Bounds on ground-state correlations in the attractive Hubbard model on the chain at n = 1

Spin-½ electrons move on an infinite one-dimensional lattice. The bonds are j–(j+1). Each site has two bonds.

  H = −Σ_bonds t T_ij + Σ_sites (U/2) q_i²,

with T_ij = Σ_σ (c†_iσ c_jσ + h.c.) and q_i = n_i − 1. Here t = 1 and U = −4. There is n = 1 electron per site, and e is the ground-state energy per site. What can be proved about ⟨q_0²⟩ and ⟨T_01⟩ and about other local means, in any ground state averaged over the translations and point symmetries of H?

Bounds and proved ranges are rounded outwards (lower ends down, upper ends up), and a tiny safety margin can shift even round values. Percentages and ratios come from the printed numbers.

Averaging also over spin rotations and the particle–hole symmetry changes none of the means bounded here. The state's expectation values (moments) have the given density, and obey four more kinds of constraint. Minimizing and maximizing a mean over all symmetric moments that do so is a semidefinite program, whose dual certifies the range.

Positivity: ⟨O†O⟩ ≥ 0 for every O on one bond, and for all linear combinations of the following. Operators are taken from windows: those of radius 0 to 9, counted in bonds, around the sites 0 1 2 3 4 5 hold 6, 8, 10, 12, …, 22 and 24 sites. The largest supplies c_i; b_i. That of radius 6 supplies S_i; {n_i, n_i²}; c_i c_i; c†_i c_j; c_i c_j; q_i c_j; S_i c_j; c†_i c_j c_j; S_i S_j. Here a pair i, j is a bond; b_iσ = (2n_i,−σ − 1)c_iσ; S is the spin. Adjoints and all spin components are included. Positivity is also imposed for all O on the sites 0 1 2 3. These involve 800 moments and give e ≥ −2.5982.

Energy: a ground state lies below every trial state. Uncorrelated sites, filled at random so as to minimize just the on-site terms, have energy −2. A BCS state (on-site pair amplitudes up to 0.38) gives e ≤ −2.4691. Matrix-product states of bond dimension 16, 40 and 100 give e ≤ −2.5713, −2.5735 and −2.5737. So the moments' energy is held below −2.5737.

Stationarity: ⟨[H, O]⟩ = 0 for every number-conserving O. A search among O of low degree gave 13 independent equations with no new moments, raising the bound to −2.5978. An example follows. We write P_ij = c†_i↑ c†_i↓ c_j↓ c_j↑ + h.c., X_ij = Σ_σ (c†_iσ c_jσ + h.c.)(n_i,−σ − ½), Y_ij = Σ_σ (c†_iσ c_jσ + h.c.)(n_i,−σ − n_j,−σ)², S_ij = ½ c†_i σ c_j + h.c. (σ being the Pauli matrices) and R_kij = c†_k↑ c†_k↓ (c_i↓ c_j↑ + c_j↓ c_i↑) + h.c.
O = Σ_σ (n_i,−σ − ½) c†_iσ c_jσ − h.c., with i = 2, j = 1, gives after merging equivalent terms
  −1 + 2⟨q_1²⟩ − ⟨q_1 q_2⟩ + 4⟨S_1·S_2⟩ + 2⟨P_12⟩ − 2⟨Y_12⟩ + ⟨X_02⟩ − 0.5⟨q_2 T_13⟩ + 2⟨S_2·S_13⟩ + ⟨R_213⟩ = 0.
From the best trial state's unrounded means these terms are about −1.000, 1.599, 0.427, −0.260, 0.855, −1.669, −0.047, 0.122, −0.272 and 0.245, which cancel to three decimals. Without stationarity, the moments found at the lowest and highest ⟨q_0²⟩ make it −0.49 and 0.64.

Stability: the state is a ground state of H − μN for some chemical potential μ, so ⟨O†[H − μN, O]⟩ ≥ 0. This is imposed for linear combinations of one-site operators from the window of radius 6. Particle–hole symmetry allows μ = 0, so they may add or remove particles. For Hermitian O it is the sum rule ⟨[O, [H, O]]⟩ ≥ 0:
  O = q_0 gives 2⟨T_01⟩ ≥ 0.

The table has the proved ranges as constraints are added, and then as some are weakened again.
constraints | ⟨q_0²⟩ | ⟨T_01⟩ | seconds
single bonds and energy | 0.339 to 0.976 | 0.623 to 2.000 | <0.1
positivity and energy | 0.725 to 0.869 | 0.836 to 1.124 | 8
+ stationarity | 0.754 to 0.823 | 0.927 to 1.066 | 7
+ stability | 0.754 to 0.823 | 0.927 to 1.066 | 7
all four, with the mean-field ceiling −2.4691 | 0.692 to 0.864 | 0.741 to 1.107 | 6
no energy ceiling | 0.692 to 1.000 | −0.001 to 1.107 | 5
no energy ceiling and no stability | 0.000 to 1.000 | −1.115 to 1.121 | 4
For ⟨q_0²⟩, stationarity narrows the range by 52%. With no ceiling it is 4.5 times as wide, and there stability cuts 69% of the range. For ⟨T_01⟩, stationarity narrows the range by 52%. With no ceiling it is 8.0 times as wide, and there stability cuts 50% of the range.

With all constraints, the proved ranges are these, beside uncertified values.
mean | bonds apart | proved range | best trial state | mean field
⟨q_0²⟩ | 0 | 0.754 to 0.823 | 0.800 | 0.796
⟨T_01⟩ | 1 | 0.927 to 1.066 | 0.975 | 0.878
⟨T_03⟩ | 3 | −0.353 to −0.074 | −0.194 | −0.100
⟨S_0·S_1⟩ | 1 | −0.074 to −0.061 | −0.065 | −0.072
⟨S_0·S_2⟩ | 2 | −0.020 to 0.000 | −0.006 | −0.003
⟨S_0·S_3⟩ | 3 | −0.034 to 0.022 | −0.002 | −0.001
⟨S_0·S_4⟩ | 4 | −0.036 to 0.035 | −0.001 | −0.0001
⟨q_0 q_1⟩ | 1 | −0.565 to −0.305 | −0.427 | −0.096
⟨q_0 q_2⟩ | 2 | −0.016 to 0.344 | 0.137 | 0.004
⟨q_0 q_3⟩ | 3 | −0.472 to 0.256 | −0.127 | −0.001
⟨q_0 q_4⟩ | 4 | −0.405 to 0.511 | 0.081 | 0.0002
⟨P_01⟩ | 1 | 0.315 to 0.496 | 0.427 | 0.392
⟨P_02⟩ | 2 | 0.023 to 0.263 | 0.137 | 0.296
⟨P_03⟩ | 3 | −0.184 to 0.448 | 0.127 | 0.297

The sign of the spin correlation is antiferromagnetic for ⟨S_0·S_1⟩, and left open for ⟨S_0·S_2⟩, ⟨S_0·S_3⟩ and ⟨S_0·S_4⟩. The ranges exclude the mean-field value of ⟨T_01⟩, ⟨q_0 q_1⟩ and ⟨P_02⟩. The energy itself is known to 4.2% of the 0.5737 gained over the uncorrelated sites: −2.5978 ≤ e ≤ −2.5737.